Orientation of HMgF in 40 kV/cm and 1500 GW/cm²

Treat HMgF as a rigid linear rotor with B = 13.02 GHz. A static field of 40 kV/cm acts on its dipole of 1.53 D, and a nonresonant laser of 1500 GW/cm², polarized along that field, acts on its polarizability anisotropy of 0.74 Å³ (B3LYP/def2-TZVPPD). The coupling is 0.5034 GHz per D·kV/cm and 0.3163 GHz per Å³·GW/cm². In units of B, rounded, with constants dropped and nuclear spin ignored,

H = J² − 2.37 cos θ − 27 cos²θ,

where θ is the angle between axis and field. The angular momentum J has projection M = 1 on the field. Bound the lowest energy E in this sector, and its ⟨cos θ⟩. All claims are about this model, not about experiment.

Bounds, including derived ones and the tabulated min U and max U, are rounded outwards (lower ones down, upper ones up). Slacks come from the printed numbers.

Put c = cos θ and write the state's θ dependence as (1 − c²)^(1/2)f(c). Then H takes f to −(1 − c²)f″ + 4cf′ + (2 − 2.37c − 27c²)f. Dropping the derivatives gives E ≥ −27.37, from c = 1. The field-free state f = 1 has ⟨c⟩ = 0 and ⟨c²⟩ = 0.2, so E ≤ −3.400.

For f = exp(∫W dc) the local energy is

U = 2 − 2.37c − 27c² + 4cW − (1 − c²)(W′ + W²),

and Barta's inequalities put E between its least and greatest values on [−1, 1]. The least is concave in W, so finding a good polynomial W is a convex problem.

W = 0.6 gives U = 1.64 + 0.03c − 26.64c², with minima −25.0 at c = −1 and −25.0 at c = 1.

W = 0.9 + 3.7c gives U = −2.51 − 5.43c − 21.38c² + 6.66c³ + 13.69c⁴, with minima −11.43 at c = −1 and −11.53 at c = 0.79.

W = 2.117 + 3.986c − 1.888c² gives U ≈ −6.4677 − 7.0027c − 10.4827c² + 20.5999c³ + 4.3299c⁴ − 15.0511c⁵ + 3.5645c⁶, with minima −10.511 at c = −0.82, −10.511 at c = 0.69 and −10.510 at c = 1.

In the table, Ritz's upper bound uses a polynomial f of one degree more than W. Degree 25 gives E ≤ −10.32473200, which is 6.92 below the field-free state's energy. Slack is the distance from min U up to that bound, relative to 6.92. The moments are those of the dual optimum, an uncertified distribution on the lowest points of U.

degree of W | min U | slack | max U | Ritz | ⟨c⟩ | ⟨c²⟩ | time
0 | −26 | 227% | 2 | −6.0 | 0.000 | 1.000 | 30 ms
1 | −11.6 | 18% | −2.1 | −8.6 | 0.694 | 0.636 | 40 ms
2 | −10.52 | 2.8% | −5.6 | −9.76 | 0.725 | 0.619 | 70 ms
3 | −10.47 | 2.1% | −2.7 | −10.20 | 0.588 | 0.619 | 80 ms
5 | −10.341 | 0.24% | −8.2 | −10.3224 | 0.760 | 0.619 | 100 ms
7 | −10.3291 | 0.063% | −8.8 | −10.324716 | 0.761 | 0.619 | 200 ms
10 | −10.32504 | 0.0045% | −7.7 | −10.32473200 | 0.766 | 0.619 | 500 ms

The state of degree 25 has ⟨c⟩ = 0.767 and ⟨c²⟩ = 0.619. Altogether −10.32504 ≤ E ≤ −10.32473200, or about −134.4 GHz for HMgF. Barta's lower bound is closer than Ritz's upper one at degree 1 and 2. The constant W = 2.37/4 would make U flat, and the bound exact, if the cos²θ coupling were W² ≈ 0.351 in place of 27.

E is concave in the coupling x = 2.37 of cos θ, with slope −⟨cos θ⟩. Lower bounds on either side (each from its own W), with the Ritz bound at x (rounded up), therefore enclose the slope. W of degree 0 gives E ≥ −31 at x = −27.63 and E ≥ −35 at 32.37, so (−31 + 10)/30 ≤ ⟨cos θ⟩ ≤ (−10 + 35)/30, or −0.7 ≤ ⟨cos θ⟩ ≤ 0.9. W of degree 1 gives E ≥ −10.4 at x = −0.63 and E ≥ −13.7 at 5.37, so (−10.4 + 10.3)/3 ≤ ⟨cos θ⟩ ≤ (−10.3 + 13.7)/3, or −0.1 ≤ ⟨cos θ⟩ ≤ 1.2 (one side is trivial). W of degree 10 gives E ≥ −10.0955 at x = 2.07 and E ≥ −10.5553 at 2.67, so (−10.0955 + 10.3247)/0.3 ≤ ⟨cos θ⟩ ≤ (−10.3247 + 10.5553)/0.3, or 0.7640 ≤ ⟨cos θ⟩ ≤ 0.7687. The mean dipole of HMgF along the field is between 1.1689 and 1.1762 D.

Gaps and ratios use the printed bounds unless stated. Intermediate decimals and uncertified values are each rounded from full precision. The final lower bound is the table's at degree 10.